A local energy with a node for a quadratic-plus-octic potential on the half-line

(a) A particle on the half-line x > 0, with ψ(0) = 0, has H = −d²/dx² + V with V = x⁸/2 − x² (ħ²/2m = 1). E₀ < E₁ < … are its levels. Bound the excited level E₁.
(b) As in (a), with V = x⁸/2 − 2x².

Bounds are rounded outwards (lower ones down, upper ones up). Gaps and percentages come from the rounded numbers as printed.

(a) Writing ψ = xf(x) makes f a radial function in 3 dimensions, with ∇²f = f″ + 2f′/x and weight x².

Let ξ = P exp(−∫W dx) have one node in x > 0. States that vanish at ξ's node form a subspace of codimension one, on which Barta's argument works on each side, so E₁ ≥ inf U with U = Hξ/ξ = V + div W − W² + (2WP′ − ∇²P)/P and div W = W′ + 2W/x. W is chosen to cancel the pole, and primes mean d/dx.

Take P = x² − 1/2 and W = 3x. Then
  2WP′ − ∇²P = 12x² − 6 = 12(x² − 1/2)
  V + div W − W² = x⁸/2 − 10x² + 9
  U = x⁸/2 − 10x² + 21
  U − 49/6 = x⁸/2 − 10x² + 77/6 = (1/2)(x⁴ − 3)² + 3(x² − 5/3)² ≥ 0
so E₁ ≥ 49/6 > 8.16.

Take P = x² − 7/10 and W = 5x³/6 + 131x/84. Then
  2WP′ − ∇²P = 10x⁴/3 + 131x²/21 − 6 = (10x²/3 + 60/7)(x² − 7/10)
  V + div W − W² = x⁸/2 − 25x⁶/36 − 655x⁴/252 + 5183x²/7056 + 131/28
  U = x⁸/2 − 25x⁶/36 − 655x⁴/252 + 28703x²/7056 + 53/4
  U − 53/4 = (1/2)x⁴(x² − 2)² + (47/36)x²(x² − 1159/658)² + 40x²/2303 ≥ 0
so E₁ ≥ 53/4 = 13.25.

Upper bound. The eigenvalues of H on any two-dimensional subspace, its Ritz values, lie above E₀ and E₁ in turn. Take φ = e^(−3x²/2) and the orthogonal χ = (x² − 1/2)φ. Matrix elements are taken as (g, Hh) = ∫(g′h′ + Vgh). Averaging over the normalized φ², ⟨xⁿ⁺²⟩/⟨xⁿ⟩ = (n + 3)/6, so ⟨x²⟩ = 1/2, ⟨x⁴⟩ = 5/12, ⟨x⁶⟩ = 35/72, ⟨x⁸⟩ = 35/48, ⟨x¹⁰⟩ = 385/288 and ⟨x¹²⟩ = 5005/1728. Then
  (φ, Hφ) = ⟨x⁸/2 + 8x²⟩ = 35/96 + 4 = 419/96
  (φ, Hχ) = ⟨x¹⁰/2 − x⁸/4 + 8x⁴ − 10x²⟩ = 385/576 − 35/192 + 10/3 − 5 = −85/72
  (χ, Hχ) = ⟨x¹²/2 − x¹⁰/2 + x⁸/8 + 8x⁶ − 20x⁴ + 12x²⟩ = 5005/3456 − 385/576 + 35/384 + 35/9 − 25/3 + 6 = 4193/1728
  ‖χ‖² = ⟨x⁴ − x² + 1/4⟩ = 5/12 − 1/2 + 1/4 = 1/6
The Ritz values solve (E − 419/96)(E − 4193/288) = 7225/864, so E₀ ≤ 2725/288 − √((367/72)² + 7225/864) < 3.61 and E₁ ≤ 2725/288 + √((367/72)² + 7225/864) < 15.33.

So 13.25 ≤ E₁ ≤ 15.33, a gap of 19% of the spacing E₁ − E₀ (10.7). Numerically (uncertified) E₁ ≈ 14.119. On the same scale the lower bounds 8.16 and 13.25 miss it by 56% and 8.1%, and the upper by 11%.

(b) Take P = x² − 1 and W = 3x/2. Then
  2WP′ − ∇²P = 6x² − 6 = 6(x² − 1)
  V + div W − W² = x⁸/2 − 17x²/4 + 9/2
  U = x⁸/2 − 17x²/4 + 21/2
  U − 32/5 = x⁸/2 − 17x²/4 + 41/10 = (1/2)(x⁴ − 5/3)² + (5/3)(x² − 51/40)² + 1/576 ≥ 0
so E₁ ≥ 32/5 = 6.4.

Take P = x² − 3/4 and W = 5x³/6 + 11x/8. Then
  2WP′ − ∇²P = 10x⁴/3 + 11x²/2 − 6 = (10x²/3 + 8)(x² − 3/4)
  V + div W − W² = x⁸/2 − 25x⁶/36 − 55x⁴/24 + 53x²/192 + 33/8
  U = x⁸/2 − 25x⁶/36 − 55x⁴/24 + 231x²/64 + 97/8
  U − 97/8 = x⁸/2 − 25x⁶/36 − 55x⁴/24 + 231x²/64 = (1/2)x⁴(x² − 2)² + (47/36)x²(x² − 309/188)² + 31x²/376 ≥ 0
so E₁ ≥ 97/8 > 12.12.

Take P = x² − 3/4 and W = 17x³/20 + 13x/10 + 3/(64x). Then
  2WP′ − ∇²P = 17x⁴/5 + 26x²/5 − 93/16 = (17x²/5 + 31/4)(x² − 3/4)
  V + div W − W² = x⁸/2 − 289x⁶/400 − 221x⁴/100 + 1537x²/3200 + 1209/320 + 183/(4096x²)
  U = x⁸/2 − 289x⁶/400 − 221x⁴/100 + 12417x²/3200 + 3689/320 + 183/(4096x²)
  x²(U − 61/5) = x¹⁰/2 − 289x⁸/400 − 221x⁶/100 + 12417x⁴/3200 − 43x²/64 + 183/4096 = (x² − 7/4)²[(x² − 1/8)²(x²/2 + 183/196) + 4289x⁴/19600 + 1005x²/43904] + 15837x⁶/274400 + 149x⁴/15680 ≥ 0
so E₁ ≥ 61/5 = 12.2.

Upper bound. Take φ = e^(−3x²/2) and the orthogonal χ = (x² − 1/2)φ. Averaging over the normalized φ², ⟨xⁿ⁺²⟩/⟨xⁿ⟩ = (n + 3)/6, so ⟨x²⟩ = 1/2, ⟨x⁴⟩ = 5/12, ⟨x⁶⟩ = 35/72, ⟨x⁸⟩ = 35/48, ⟨x¹⁰⟩ = 385/288 and ⟨x¹²⟩ = 5005/1728. Then
  (φ, Hφ) = ⟨x⁸/2 + 7x²⟩ = 35/96 + 7/2 = 371/96
  (φ, Hχ) = ⟨x¹⁰/2 − x⁸/4 + 7x⁴ − 19x²/2⟩ = 385/576 − 35/192 + 35/12 − 19/4 = −97/72
  (χ, Hχ) = ⟨x¹²/2 − x¹⁰/2 + x⁸/8 + 7x⁶ − 19x⁴ + 47x²/4⟩ = 5005/3456 − 385/576 + 35/384 + 245/72 − 95/12 + 47/8 = 3857/1728
  ‖χ‖² = ⟨x⁴ − x² + 1/4⟩ = 5/12 − 1/2 + 1/4 = 1/6
The Ritz values solve (E − 371/96)(E − 3857/288) = 9409/864, so E₀ ≤ 2485/288 − √((343/72)² + 9409/864) < 2.84 and E₁ ≤ 2485/288 + √((343/72)² + 9409/864) < 14.43.

So 12.20 ≤ E₁ ≤ 14.43, a gap of 21% of the spacing E₁ − E₀ (10.5). Numerically (uncertified) E₁ ≈ 13.138. On the same scale the lower bounds 6.40, 12.12 and 12.20 miss it by 64%, 9.7% and 8.9%, and the upper by 12%.